A Delsarte–Yudin test of the axes through a regular simplex with 18 vertices as a ground state of −r on ℝP¹⁶

N = 18 undirected axes in ℝ¹⁷ act as classical particles. Two at an angle θ have the distance r = sin θ. The energy E sums −r over all 153 pairs, and E₀ is its minimum. The candidate is the axes through the vectors in ℝ¹⁸ with 1 entry 17 and 17 entries −1, normalized, in the hyperplane of zero sum.

Bounds are rounded outwards (lower ones down, upper ones up).

Each has squared length 306. Moving j of the positive entries, in C(1, j) C(17, j) ways, lowers the dot product by 324j, so the inner product of the unit vectors is 1 − (18/17)j. For axes these inner products are squared.

With t = cos²θ, a pair has f(t) = −(1 − t)^(1/2). The zonal polynomials of ℝP¹⁶ are P₁ = (17t − 1)/16, P₂ = (133t² − 38t + 1)/96, P₃ = (805t³ − 483t² + 63t − 1)/384, … Decimals are calculated from unrounded values, and then rounded.
t | partners n | f | P₁ | P₂ | P₃
1/289 | 17 | −0.9982684 | −1/17 | 757/83521 | −0.0020514
So E/N = ½ Σ n f = −8.4852814. The candidate's structure factors S_k = 1 + Σ n P_k are S₁ = 0, S₂ = 5670/4913, S₃ = 0.96513, so it's a 1-design. Any configuration's S_k are sums of squares, and for h = Σ c_k P_k,
2E/N = 18c₀ − h(1) + Σ n (f − h) + Σ_(k≥1) c_k S_k.
A bound needs h ≤ f and c₁, c₂, … ≥ 0.

Equality needs h to touch f at the candidate's value of t, tangentially. That takes degree 1, which the design's strength covers. At t = 1/289, f = −0.9982684 and f′ = 0.5008673, so the tangent is h = −0.97053872 + 0.47140452 P₁. The slack f − h = (t − 1/289)² f⁽²⁾(ξ)/2 is nonnegative, like every derivative of f.

Hence E₀/N ≥ (18c₀ − h(1))/2 ≈ (18 × (−0.97053872) − (−0.4991342))/2. Both slack sums vanish exactly on the candidate, so it is a ground state, and −8.485282 ≤ E₀/N ≤ −8.485281. Newton's products have no negative coefficient on P₁, P₂, …, so the proof works for every f with nonnegative derivatives: the candidate is universally optimal in Cohn and Kumar's sense.